The Hartree–Fock weight in thionyl chloride, from energy moments

Thionyl chloride, Cl₂OS, has the SMILES ClS(Cl)=O, whose order numbers its heavy atoms. The conformer taken has these (x, y, z) in Å and their images under x → −x: Cl1 (1.57, −0.17, 0.89), S2 (0, 0.54, −0.27), O4 (0, −0.20, −1.51). Ĥ is the Coulomb Hamiltonian of 26 electrons (32 more are frozen) in 15 orbitals: 11a′² 12a′² 7a″² 13a′² 8a″² 14a′² 15a′² 16a′² 9a″² 17a′² 10a″² 11a″² 18a′² of Hartree–Fock (RHF) in cc-pVDZ, and the lowest 2 of the 3 virtual combinations closest to the STO-3G space. Its rounded integrals define a finite-basis problem, not the continuum one. Energies are in mEh, with totals counted from E(RHF) = −1391.319 Eh. The Fock levels are 11a′ −1464 (64% on O4), 12a′ −1185, 7a″ −1127, 13a′ −906 (44% on S2), 8a″ −682 (36% on S2), 14a′ −677 (46% on O4), 15a′ −657 (50% on O4), 16a′ −535, 9a″ −521, 17a′ −502, 10a″ −483, 11a″ −477, 18a′ −435 (29% on O4), 19a′ 105 (50% on S2) and 12a″ 129 (56% on S2). Percentages are uncertified weights of orbitals on atoms and, below, of vectors in excitations i → a of the RHF determinant (only the largest are listed).

ψ is the lowest of 2130 ¹A′ states (in Cs), with energy E₀. Bound w = |⟨Φ|ψ⟩|², for the RHF determinant Φ, from its Lanczos coefficients a_k (diagonal) and b_k, which encode its energy moments, and a sharp floor under the second level. Bounds are rounded outwards. Widths are taken from the printed bounds; other table entries, intermediate steps and diagnostics use unrounded values.

As exceptions, (V/D)², the share of the variance and the share of the slack come from the printed numbers.

The second ¹A′ level (72% 18a′ → 19a′), rounded down, is β = 206. A verified Cholesky factorization of Ĥ − β plus a rank-one term proves that only ψ lies below it (this step needs the whole matrix, and is not timed below). So w is Φ's whole weight below 206. These are the heaviest excitations in ψ, each with the norm V and mean energy D of its part of ĤΦ, and the first-order weight (V/D)² (all uncertified):
excitation | coupling V | energy D | (V/D)² | weight in ψ
9a″ 18a′ → 19a′ 12a″ | 58 | 758 | 0.0059 | 0.0053
18a′² → 19a′² | 45 | 612 | 0.0054 | 0.0037
10a″ 18a′ → 19a′ 12a″ | 43 | 676 | 0.0040 | 0.0037
8a″ 14a′ → 19a′ 12a″ | 77 | 1152 | 0.0045 | 0.0033
8a″² → 12a″² | 73 | 1092 | 0.0045 | 0.0030

Their V² make up 30% of the variance, b₁² = 246.52². With a₁ = 0, Cantelli's inequality gives w ≥ 206²/(206² + 246.52²) ≈ 0.411. Next, a₂ = 1374.76, so the Ritz values are 687.38 ∓ √(687.38² + 246.52²) = −42.87 and 1417.63. As E₀ is below the first, averaging (Ĥ − 1417.63)² in Φ gives w ≤ (246.52² + 1417.63²)/1460.50² ≈ 0.971 (Gauss). For the other side, the pivots of the Lanczos matrix minus β start from d₁ = −206, with d₂ = 1374.76 − 206 + 246.52²/206 = 1463.8. Closing the chain with a* = β + b₂²/d₂ = 206 + 647.73²/1463.8 = 492.6 makes β an eigenvalue, with the levels −83.3, 206 and 1744.7 (Gauss–Radau) and the lowest eigenvector (1, −0.3379, 0.3800). No spectrum with these moments has less weight below β (Chebyshev–Markov–Stieltjes), so w ≥ 1/(1 + 0.3379² + 0.3800²) ≈ 0.794.

Repeating this for 10 steps (59 ms to find a_k and b_k), the lowest levels also enclose E₀ (Lehmann, Ritz). The last column uses the uncertified w = 0.94645:
k | a_k | b_k | d_k | a* | E₀ ≥ | E₀ ≤ | w ≥ | w ≤ | width/(1 − w)
1 | 0 | 247 | −206 | −89 | −295.1 | 0 | 0.411 | 1 | 11
2 | 1375 | 648 | 1464 | 493 | −83.3 | −42.8 | 0.794 | 0.971 | 3.3
3 | 2077 | 1084 | 1584 | 947 | −60.6 | −49.5 | 0.894 | 0.958 | 1.2
4 | 2882 | 1383 | 1935 | 1195 | −55.0 | −51.3 | 0.927 | 0.953 | 0.49
5 | 3137 | 1614 | 1942 | 1547 | −53.5 | −52.0 | 0.937 | 0.950 | 0.24
6 | 3259 | 1074 | 1712 | 880 | −52.73 | −52.32 | 0.9436 | 0.9476 | 0.075
7 | 2461 | 1127 | 1581 | 1009 | −52.54 | −52.40 | 0.9455 | 0.9470 | 0.028
8 | 2598 | 1415 | 1588 | 1467 | −52.482 | −52.431 | 0.94612 | 0.94675 | 0.012
9 | 2986 | 1303 | 1519 | 1323 | −52.464 | −52.444 | 0.94634 | 0.94662 | 0.0052
10 | 2351 | 1290 | 1028 | 1825 | −52.4599 | −52.4509 | 0.94640 | 0.94654 | 0.0026

At k = 3, 82% of the slack is in the lower bound, whose spectrum puts 0.078 at 206. The true second level has 0.00059, and the heaviest excited levels have 0.0034 at 495 (19% 10a″ 18a′ → 19a′ 12a″), 0.0075 at 504 (22% 8a″ → 12a″) and 0.0018 at 856 (5.1% 14a′² → 12a″²), uncertified. Lowering β to 77 or −1 would leave w ≥ 0.765 or 0.362. Knowing E₀ = −52.46 would give Eckart's w ≥ 206/258.46 ≈ 0.797, and Gordon's w ≤ 1/(1 + (52.46/246.52)²) ≈ 0.957, and then [0.922, 0.950] at k = 2, [0.9398, 0.9477] at k = 3 and [0.9441, 0.9470] at k = 4.

Varying S2–O4 (moving its two sides rigidly), with new orbitals each time:
S2–O4 | b₁ | a₂ | b₂ | β | w ≥ (Cantelli) | w at k = 2 | w later | heaviest excitation
1.30 Å | 250 | 1465 | 672 | 235 | 0.468 | [0.825, 0.974] | [0.9510, 0.9536] at k = 6 | 0.74% 9a″ 18a′ → 19a′ 12a″
1.44 Å | 247 | 1375 | 648 | 206 | 0.411 | [0.794, 0.971] | [0.9436, 0.9476] at k = 6 | 0.53% 9a″ 18a′ → 19a′ 12a″
1.70 Å | 234 | 1300 | 584 | 183 | 0.378 | [0.791, 0.971] | [0.9452, 0.9499] at k = 6 | 0.58% 8a″ 14a′ → 19a′ 12a″
1.90 Å | 228 | 1281 | 550 | 173 | 0.365 | [0.796, 0.972] | [0.9501, 0.9534] at k = 6 | 0.69% 8a″ 14a′ → 19a′ 12a″
2.30 Å | 219 | 1298 | 556 | 170 | 0.376 | [0.802, 0.974] | [0.9555, 0.9579] at k = 6 | 0.62% 8a″ 14a′ → 19a′ 12a″